Ising model on the fcc lattice, with J₁, J₂, J₃, J₄, J₅ and h

The infinite fcc lattice consists of the integer points (x, y, z) with x + y + z even, with metric R² = x² + y² + z². Each site has a spin σ = ±1, and H = Σ J σᵢσⱼ − Σ h σᵢ, counting each pair once, with couplings labelled by symmetry class.

class | R² | example | pairs per site
1 | 2 | (0,0,0) to (1,1,0) | 6
2 | 4 | (0,0,0) to (2,0,0) | 3
3 | 6 | (0,0,0) to (2,1,1) | 12
4 | 8 | (0,0,0) to (2,2,0) | 6
5 | 10 | (0,0,0) to (3,1,0) | 12

Bound the ground-state energy per site, E₀, for (J₁, J₂, J₃, J₄, J₅, h) = (4, 1, 4, 3, −3, 32), (4, 1, 2, −1, 1, 38), (8, 5, 1, −1, 2, 61) and (20, 8, 1, 2, 3, 120).

With spatial averages M = ⟨σ⟩ and C = ⟨σᵢσⱼ⟩, the energy per site is E = 6J₁C₁ + 3J₂C₂ + 12J₃C₃ + 6J₄C₄ + 12J₅C₅ − hM. An inequality that holds in every state of a small cluster can be averaged over all the cluster's symmetry images. That makes it a linear constraint on these moments in any configuration, periodic or not. Below, a, b, c, … are the values on a cluster's sites, in order, and brackets give the classes of their pairs. Each step adds a constraint that the last optimum violates, and minimizes E again. The steps were picked from a wider search, with the final certificate known.

For (4, 1, 4, 3, −3, 32), E = −32M + 24C₁ + 3C₂ + 48C₃ + 18C₄ − 36C₅. Term by term, E ≥ −161 at the moments (M, C₁, C₂, C₃, C₄, C₅) = (1, −1, −1, −1, −1, 1).
On the pair a (0,0,0), b (2,1,1) [in class 3], L₁ = ⟨(1−a)(1−b)⟩ = 1 − 2M + C₃ ≥ 0. It was −2 at the last optimum; now linear programming gives E ≥ −129 at (0, −1, −1, −1, −1, 1).
On the triangle a (0,0,0), b (3,1,0), c (1,3,0) [bc in class 4; ab, ac in 5], ⟨(b+c−a)²⟩ = 3 + 2C₄ − 4C₅ ≥ 1, as the sum is odd, so L₂ = 1 + C₄ − 2C₅ ≥ 0. It was −2; now E ≥ −93 at (0, −1, −1, −1, −1, 0).
On (1,2,−1), (0,0,0), (2,1,1) [all pairs in class 3], (a+b+c)² ≥ 1 gives L₃ = 1 + 3C₃ ≥ 0. It was −2; now E ≥ −215/3 at (1/3, −1, −1, −1/3, −1, 0).
On (0,0,0), (2,0,0) [in class 2], L₄ = ⟨(1−a)(1−b)⟩ = 1 − 2M + C₂ ≥ 0. It was −2/3; now E ≥ −209/3 at (1/3, −1, −1/3, −1/3, −1, 0).
On (0,0,0), (2,2,0) [in class 4], L₅ = ⟨(1−a)(1−b)⟩ = 1 − 2M + C₄ ≥ 0. It was −2/3, but (1/3, −1, −1/3, −1/3, −1/3, 1/3) still reaches −209/3.
On (0,0,0), (3,1,0), (0,1,1) [ac in 1; ab, bc in 5], (a−b+c)² ≥ 1 gives L₆ = 1 + C₁ − 2C₅ ≥ 0. It was −2/3; now E ≥ −61 at (0, −1, −1, −1/3, −1, 0).
On a (0,0,0), b (2,2,0), c (0,1,1), d (1,2,1), e (2,0,2), f (1,1,2), add these lines, whose means follow the arrows:
  −(a + b + c + d + e + f) → −6M
  ac + bd + cd + cf + df + ef → 6C₁
  ad + af + bc + bf + ce + de → 6C₃
  ab + ae + be → 3C₄
Over 2⁶ states the least sum is −3, so L₇ = 1 − 2M + 2C₁ + 2C₃ + C₄ ≥ 0. It was −8/3; now E ≥ −43 at (1/3, 1/9, −1/3, −1/3, 1/9, 5/9).
On the tetrahedron a (0,0,0), b (3,1,0), c (0,2,0), d (2,1,1) [bd in 1; ac in 2; ad, cd in 3; ab, bc in 5], ⟨(a−b+c+d−1)²⟩ = 5 − 4M − 2C₁ + 2C₂ + 4C₃ − 4C₅ ≥ 1, so L₈ = 2 − 2M − C₁ + C₂ + 2C₃ − 2C₅ ≥ 0. It was −8/9; now E ≥ −121/3 at (1/3, 1/9, 5/9, −1/3, 1/9, 5/9).
The certificate is E + 121/3 = 3L₁ + 8L₂ + (19/3)L₃ + 7L₆ + 10L₇ + 3L₈, in which no term is negative. From above, a search of periodic cells suggests σ = −1 only where z ≡ 0 mod 3 (3-site cell). Per cell 8 of 18, 2 of 9, 24 of 36, 8 of 18 and 8 of 36 pairs are antiparallel, which matches the optimum, so E₀ = −121/3.
Relative to the ordering energy (a uniformly random configuration’s energy minus this one’s), 121/3, the gap went 299%, 220%, 131%, 78%, 73%, 73%, 51%, 6.6%, 0, and dropping one constraint reopens it to 2.0% (L₁), 21% (L₂), 28% (L₃), 25% (L₆), 51% (L₇) or 6.6% (L₈). For general couplings the multipliers are (h − 4J₁ − 10J₂ − 4J₄ − 4J₅)/2 on L₁, 4J₄ − 2J₁ − 2J₂ − 2J₅ on L₂, (24J₃ − 4J₁ − 10J₂ − 4J₄ − 4J₅ − h)/6 on L₃, 2J₁ − J₂ − 4J₄ − 4J₅ on L₆, 2J₁ + 2J₂ + 2J₄ + 2J₅ on L₇ and 3J₂ on L₈. Varying J₃ alone, the proof holds for J₃ ≥ 29/12.

For (4, 1, 2, −1, 1, 38), E = −38M + 24C₁ + 3C₂ + 24C₃ − 6C₄ + 12C₅. With L₁ to L₈, E ≥ −53 at (1, −1, 1, 1, 1, −1).
On (0,0,0), (1,1,0) [in class 1], L₉ = ⟨(1−a)(1−b)⟩ = 1 − 2M + C₁ ≥ 0. It was −2; now E ≥ −143/3 at (1/3, −1/3, −1/3, −1/3, 1, −1).
On (0,0,0), (3,1,0), (1,2,1) [ac, bc in 3; ab in 5], (a+b+c)² ≥ 1 gives L₁₀ = 1 + 2C₃ + C₅ ≥ 0. It was −2/3; now E ≥ −45 at (0, −1, −1, 0, 1, −1).
On (0,0,0), (1,1,0), (1,0,1) [all pairs in class 1], (a+b+c)² ≥ 1 gives L₁₁ = 1 + 3C₁ ≥ 0. It was −2; now E ≥ −119/3 at (1/3, −1/3, −1/3, −1/3, 1, −1/3).
On the tetrahedron a (1,−1,0), b (0,2,0), c (−1,0,1), d (2,1,1) [ac, ad, bc, bd in 3; ab, cd in 5], ⟨(a+b+c+d−1)²⟩ = 5 − 8M + 8C₃ + 4C₅ ≥ 1, so L₁₂ = 1 − 2M + 2C₃ + C₅ ≥ 0. It was −2/3; now E ≥ −95/3 at (1/3, −1/3, −1/3, −1/3, 1, 1/3).
On the regular tetrahedron a (0,0,0), b (1,1,0), c (1,0,1), d (0,1,1) [all pairs in class 1], ⟨(a+b+c+d−1)²⟩ = 5 − 8M + 12C₁ ≥ 1, so L₁₃ = 1 − 2M + 3C₁ ≥ 0. It was −2/3; now E ≥ −29 at (0, −1/3, −1, −1/3, 1, −1/3).
On a (1,−1,0), b (0,0,0), c (2,0,0), d (1,1,0), e (−1,0,1), f (1,0,1), g (0,1,1), add:
  −2(a + b + c + d + e + f + g) → −14M
  ab + ac + af + bd + be + bf + bg + cd + cf + df + dg + eg + fg → 13C₁
  ad + bc + ef → 3C₂
  ae + ag + cg + de → 4C₃
  ce → C₅
Over 2⁷ states the least sum is −5, so L₁₄ = 5 − 14M + 13C₁ + 3C₂ + 4C₃ + C₅ ≥ 0. It was −4; now E ≥ −77/3 at (0, −1/3, 1/9, 0, 1, −1).
On (0,0,0), (2,2,0), (1,0,1) [ac in 1; bc in 3; ab in 4], (a−b+c)² ≥ 1 gives L₁₅ = 1 + C₁ − C₃ − C₄ ≥ 0. It was −1/3; now E ≥ −25 at (0, −1/3, 1/3, −1/3, 1, −1/3).
On a (1,0,−1), b (1,−1,0), c (0,0,0), d (2,0,0), e (1,1,0), f (0,−1,1), g (1,0,1), k (0,1,1), add:
  −(a + b + c + d + e + f + g + k) → −8M
  ab + ac + ad + ae + bc + bd + bf + bg + ce + cf + cg + ck + de + dg + eg + ek + fg + gk → 18C₁
  ag + be + cd + fk → 4C₂
  af + ak + bk + df + dk + ef → 6C₃
Over 2⁸ states the least sum is −4, so L₁₆ = 2 − 4M + 9C₁ + 2C₂ + 3C₃ ≥ 0. It was −4/3; now E ≥ −24 at (1/4, −1/6, 1/2, −1/6, 1, −1/6).
The certificate is E + 24 = (23/2)L₁₂ + (5/2)L₁₃ + (1/2)L₁₄ + (13/4)L₁₅ + (3/4)L₁₆ + (11/4)(1 − C₄). Take σ = −1 only at (0,0,0), (1,0,1), (1,0,3), with periods (2,2,0), (2,0,2), (0,2,2) (8-site cell). Per cell 28 of 48, 6 of 24, 56 of 96, 0 of 48 and 56 of 96 pairs are antiparallel, which matches the optimum, so E₀ = −24.
Relative to the ordering energy, 24, the gap went 121%, 99%, 88%, 65%, 32%, 21%, 6.9%, 4.2%, 0, and dropping one constraint reopens it to 42% (L₁₂), 3.0% (L₁₃), 4.2% (L₁₄), 5.1% (L₁₅) or 4.2% (L₁₆). The simpler choice of σ = −1 only where y ≡ 0 mod 2 (2-site cell, L1₀ order) has moments (0, −1/3, 1, −1/3, 1, −1/3), so the certificate's nonzero term is L₁₄ = 2, and it lies (1/2)·2 = 1 above the lower bound.

For (8, 5, 1, −1, 2, 61), E = −61M + 48C₁ + 15C₂ + 12C₃ − 6C₄ + 24C₅. With L₁ to L₁₆, E ≥ −531/11 at (6/11, 1/11, 1/11, 6/11, 6/11, −1).
On a (1,0,−1), b (0,0,0), c (2,0,0), d (1,1,0), e (1,3,0), f (1,0,1), add:
  −(a + b + c + d + e + f) → −6M
  ab + ac + ad + bd + bf + cd + cf + df → 8C₁
  af + bc + de → 3C₂
  ae + be + ce + ef → 4C₅
Over 2⁶ states the least sum is −3, so L₁₇ = 3 − 6M + 8C₁ + 3C₂ + 4C₅ ≥ 0. It was −36/11; now E ≥ −927/26 at (15/26, 2/13, 2/13, 3/13, 12/13, −4/13).
On a (1,1,−2), b (0,0,0), c (2,0,0), d (0,2,0), e (2,2,0), f (1,0,1), g (0,1,1), k (2,1,1), l (1,2,1), add:
  −4(b + c + d + e) − 8(a + f + g + k + l) → −56M
  4(fg + fk + gl + kl) + 2(bf + bg + cf + ck + dg + dl + ek + el) → 32C₁
  4(fl + gk) + bc + bd + ce + de → 12C₂
  2(ab + ac + ad + ae + bk + bl + cg + cl + df + dk + ef + eg) → 24C₃
  4(af + ag + ak + al) → 16C₅
Over 2⁹ states the least sum is −20, so L₁₈ = 5 − 14M + 8C₁ + 3C₂ + 6C₃ + 4C₅ ≥ 0. It was −16/13; now E ≥ −343/10 at (7/10, 2/5, 2/5, 3/5, 4/5, −4/5).
On a (2,1,−1), b (0,0,0), c (2,2,0), d (1,0,1), e (0,1,1) [ac, bd, be, de in 1; ab, ad, cd, ce in 3; ae, bc in 4], ⟨(b+d+e−a−c)²⟩ = 5 + 8C₁ − 8C₃ − 4C₄ ≥ 1, so L₁₉ = 1 + 2C₁ − 2C₃ − C₄ ≥ 0. It was −1/5; now E ≥ −331/10 at (7/10, 2/5, 2/5, 3/5, 3/5, −4/5).
On a (0,1,−1), b (2,1,−1), c (0,0,0), d (2,0,0), e (−1,1,0), f (0,2,0), g (2,2,0), k (0,1,1), l (2,1,1), add:
  ac + af + bd + bg + ck + dl + fk + gl − (ae + ce + ef + ek) → 4C₁
  ak + bl + cf + dg − (ab + cd + fg + kl) → 0, in class 2
  −(ad + ag + bc + bf + cl + dk + fl + gk) → −8C₃
  −(al + bk + cg + df) → −4C₄
  be + de + eg + el → 4C₅
Over 2⁹ states the least sum is −4, so L₂₀ = 1 + C₁ − 2C₃ − C₄ + C₅ ≥ 0. It was −6/5; now E ≥ −115/4 at (1/4, 0, −1/2, 0, 1, 0).
The certificate is E + 115/4 = (45/128)L₁₄ + (3/16)L₁₆ + L₁₇ + (451/128)L₁₈ + (711/128)L₂₀ + (57/128)(1 − C₄). Take σ = −1 only at (0,0,0), (1,1,0), (1,0,3), with periods (2,2,0), (2,0,2), (0,2,2) (8-site cell). Per cell 24 of 48, 18 of 24, 48 of 96, 0 of 48 and 48 of 96 pairs are antiparallel, which matches the optimum, so E₀ = −115/4.
Relative to the ordering energy, 115/4, the gap went 68%, 24%, 19%, 15%, 0, and dropping one constraint reopens it to 0.87% (L₁₆), 13% (L₁₇), 14% (L₁₈) or 15% (L₂₀). Dropping just L₁₄ costs nothing. The simpler choice of σ = −1 only at (0,0,0), with periods (1,0,1), (1,2,−1), (−1,2,1) (4-site cell) has moments (1/2, 1/6, 0, 1/6, 1, 1/6), so the certificate's nonzero terms are L₁₄ = 1, L₁₆ = 2, L₁₇ = 2 and L₁₈ = 1, and it lies (45/128)·1 + (3/16)·2 + 2 + (451/128)·1 = 25/4 above the lower bound.

For (20, 8, 1, 2, 3, 120), E = −120M + 120C₁ + 24C₂ + 12C₃ + 12C₄ + 36C₅. With L₁ to L₂₀, E ≥ −532/9 at (1/3, −1/9, 19/27, 1/9, −1/3, −5/9).
On the tetrahedron a (0,0,0), b (3,1,0), c (3,0,1), d (0,1,1) [ad, bc in 1; ab, ac, bd, cd in 5], ⟨(a+b+c+d−1)²⟩ = 5 − 8M + 4C₁ + 8C₅ ≥ 1, so L₂₁ = 1 − 2M + C₁ + 2C₅ ≥ 0. It was −8/9; now E ≥ −396/7 at (2/7, −1/7, 1/7, 1/7, −3/7, −1/7).
On the regular tetrahedron a (0,0,0), b (2,2,0), c (2,0,2), d (0,2,2) [all pairs in class 4], ⟨(a+b+c+d−1)²⟩ = 5 − 8M + 12C₄ ≥ 1, so L₂₂ = 1 − 2M + 3C₄ ≥ 0. It was −6/7; now E ≥ −54 at (1/2, 0, 0, 1/2, 0, 0).
On a (1,−1,0), b (0,0,0), c (2,0,0), d (−1,1,0), e (1,1,0), f (3,1,0), g (0,2,0), k (2,2,0), l (1,3,0), add:
  −4(a + d + f + l) − 8(b + c + e + g + k) → −56M
  4(be + ce + eg + ek) + 2(ab + ac + bd + cf + dg + fk + gl + kl) → 32C₁
  4(bc + bg + ck + gk) + 2(ae + de + ef + el) → 24C₂
  4(bk + cg) + ad + af + dl + fl → 12C₄
  2(ag + ak + bf + bl + cd + cl + dk + fg) → 16C₅
Over 2⁹ states the least sum is −20, so L₂₃ = 5 − 14M + 8C₁ + 6C₂ + 3C₄ + 4C₅ ≥ 0. It was −2; now E ≥ −53 at (1/4, −1/6, 1/6, 1/12, −1/6, −1/6).
On a (0,0,0), b (1,1,0), c (2,2,0), d (1,0,1), e (0,1,1), f (2,1,1), g (1,2,1), k (2,0,2), l (1,1,2), m (0,2,2), add:
  −3(a + b + c + d + e + f + g + k + l + m) → −30M
  ab + ad + ae + bc + bd + be + bf + bg + cf + cg + de + df + dk + dl + eg + el + em + fg + fk + fl + gl + gm + kl + lm → 24C₁
  bl + dg + ef → 3C₂
  af + ag + al + bk + bm + cd + ce + cl + dm + ek + fm + gk → 12C₃
  ac + ak + am + ck + cm + km → 6C₄
Over 2¹⁰ states the least sum is −9, so L₂₄ = 3 − 10M + 8C₁ + C₂ + 4C₃ + 2C₄ ≥ 0. It was −2/3; now E ≥ −51 at (1/4, −1/6, 1/6, 1/4, −1/6, −1/6).
The certificate is E + 51 = 15L₁₃ + 4L₁₇ + 7L₂₁ + (1/2)L₂₂ + (3/2)L₂₃ + 3L₂₄. Take σ = −1 only at (0,0,0), (0,2,0), (2,2,0), (1,0,1), (3,0,1), (1,2,1), (1,1,2), (3,1,2), (3,3,2), (2,1,3), (0,3,3), (2,3,3), with periods (4,0,0), (0,4,0), (0,0,4) (32-site cell). Per cell 112 of 192, 40 of 96, 136 of 384, 112 of 192 and 224 of 384 pairs are antiparallel, and the moments are (1/4, −1/6, 1/6, 7/24, −1/6, −1/6), so −51 ≤ E₀ ≤ −101/2. The gap, 3·(1/6) = 1/2, comes from L₂₄ = 1/6. The search did not close it.
Relative to the ordering energy, 101/2, the gap went 17%, 12%, 6.9%, 5.0%, 0.99%, and dropping one constraint widens it to 5.9% (L₁₃), 4.5% (L₁₇), 12% (L₂₁), 3.0% (L₂₂), 6.9% (L₂₃) or 5.0% (L₂₄). The simpler choice of σ = −1 only at (0,0,0), (0,2,0), (0,1,3), with periods (1,1,2), (1,1,−2), (2,−2,0) (8-site cell) has moments (1/4, −1/6, 1/6, 1/4, 0, −1/6), so the certificate's nonzero terms are L₂₂ = 1/2, L₂₃ = 1/2 and L₂₄ = 1/3, and it lies (1/2)·(1/2) + (3/2)·(1/2) + 3·(1/3) = 2 above the lower bound.

The searches whose results were kept took 3 s.